Two biased qubits, and one mode with anisotropic coupling

With Pauli matrices X, Y, Z and an untruncated oscillator a, in units of a's quantum,
H = 0.25(X₁ + X₂) + 1.5Z₁ + 3Z₂ + a†a + [(0.5X₁ + 0.25iY₁ + 0.25X₂ + 0.125iY₂)a† + h.c.].
Bound the ground energy E from below, by sums of squares and by constraints on the ground state's moments.

Bounds are rounded outwards (lower ones down, upper ones up). Gaps and percentages come from the printed numbers.

H is real. A Ritz state with up to 6 quanta gives E ≤ −4.69940400, which is S ≈ 0.168 below the uncoupled level at −4.531. Dropping the square A†A with A = 0.5X₁ + 0.25iY₁ + 0.25X₂ + 0.125iY₂ + a leaves −0.390625 + 0.25(X₁ + X₂) + 1.75Z₁ + 3.0625Z₂ − 0.25X₁X₂ − 0.0625Y₁Y₂, so E ≥ −5.2378, a gap of 3.2 S.

Any other squares A†A may be dropped too, if what remains acts on the qubits alone. Letting A combine a, a† and qubit operators of the same symmetry gives −4.7073, closing 99% of that gap. Further terms in A, the best pair first, with the runners-up in brackets:
Z₁a and Z₁a†: −4.69976, 99.9% closed (in their place, the pair with Z₁Z₂a would reach about −4.69981 and that with X₁X₂a −4.70178).

Pruned and rounded, such a certificate is H = R + Σ Qᵢⱼvᵢ†vⱼ, with Q positive semidefinite and given by its lower triangle:
v = (X₁, iY₁, X₂, iY₂, Z₁X₂, iZ₁Y₂, Z₁Z₂, a, a†, Z₁a),
Q = [0.667; −0.632, 0.644; 0.41, −0.404, 0.261; −0.396, 0.396, −0.253, 0.248; 0.043, −0.049, 0.028, −0.028, 0.006; −0.027, 0.025, −0.015, 0.014, −0.003, 0.003; 0.12, −0.138, 0.083, −0.083, 0.012, −0.004, 0.036; 0.227, −0.031, 0.073, −0.047, −0.021, −0.012, −0.061, 0.874; 0.273, −0.281, 0.176, −0.173, 0.022, −0.011, 0.061, 0, 0.124; 0, 0, −0.001, 0.001, 0.001, −0.001, 0, 0, 0, 0.002].
Expanding reproduces H's terms with oscillators, here up to adjoints:
X₁a: 0.227 + 0.273 = 0.5
iY₁a: 0.031 − 0.281 = −0.25
X₂a: 0.073 + 0.176 + 0.001 = 0.25
iY₂a: 0.047 − 0.173 + 0.001 = −0.125
a†a: 0.874 + 0.124 + 0.002 = 1
Z₁X₂a: −0.001 − 0.021 + 0.022 = 0
iZ₁Y₂a: −0.001 + 0.012 − 0.011 = 0
Z₁Z₂a: −0.061 + 0.061 = 0
What remains is R = −1.989 + 0.25X₁ + 0.152Z₁ + 0.258X₂ + 2.488Z₂ − 0.722X₁X₂ + 0.276X₁Z₂ − 0.738Y₁Y₂ + 0.166Z₁X₂ − 0.086Z₁Z₂, whose lowest eigenvalue gives E ≥ −4.717. This short version closes 97% of the first gap.

Allowing every A that is linear in the oscillator is the same as minimizing ⟨H⟩ over moments of degree 2 with all ⟨A†A⟩ ≥ 0, and gives −4.69940403. An eigenstate also has ⟨[H, O]⟩ = 0.
A ground state has ⟨O†[H, O]⟩ ≥ 0 as well, since O cannot lower its energy. One case limits the fourth moment:
O = a²: ⟨X₁a†²a + 0.5iY₁a†²a + 0.5X₂a†²a + 0.25iY₂a†²a + 2a†²a²⟩ ≤ 0.

In the table O runs over the products whose commutator fits the degree, and ⟨Oᵢ†[H, Oⱼ]⟩ is a positive matrix. A row keeps the bound from a subset of its constraints if that came out higher.
constraints | moments | lower bound | gap/S | time
degree 2: squares | 51 | −4.69940403 | 1.8e-7 | 10 ms
and [H, O] | 51 | −4.69940402 | 1.2e-7 | 10 ms
and O†[H, O] | 51 | −4.69940402* | 1.2e-7 | 30 ms
degree 4: squares alone | 125 | −4.69940403 | 1.8e-7 | 30 ms
and O†[H, O] for O = a² | 125 | −4.69940403 | 1.8e-7 | 30 ms
and [H, O] | 125 | −4.69940402 | 1.2e-7 | 30 ms
and O†[H, O] | 125 | −4.69940402* | 1.2e-7 | 0.1 s
*Proved, but the solver was too inaccurate to tell whether these constraints give more.
Squares of degree 4 alone gain nothing, as their quartic terms cannot cancel. The solver's residuals are bounded with the ground state's ‖aᵏψ‖ ≤ 1.125ᵏ, which follows from taking those powers for O. Maximizing ⟨H⟩ under the last row's constraints gives E ≤ −4.6994039 with no trial state.

With ⟨H⟩ held below the Ritz bound, the sixth row encloses these moments of the equal mixture of ground states:
moment | first row's optimum (uncertified) | proved
⟨X₁⟩ | −0.208 | [−0.2076, −0.2075]
⟨Z₁⟩ | −0.914 | [−0.9139, −0.9138]
⟨X₂⟩ | −0.103 | [−0.1027, −0.1026]
⟨Z₂⟩ | −0.988 | [−0.9885, −0.9884]
⟨X₁a⟩ | −0.208 | [−0.2080, −0.2079]
⟨iY₁a⟩ | 0.165 | [0.1647, 0.1648]
⟨X₂a⟩ | −0.074 | [−0.0736, −0.0735]
⟨iY₂a⟩ | 0.053 | [0.0529, 0.0530]
⟨a²⟩ | 0.075 | [0.0745, 0.0746]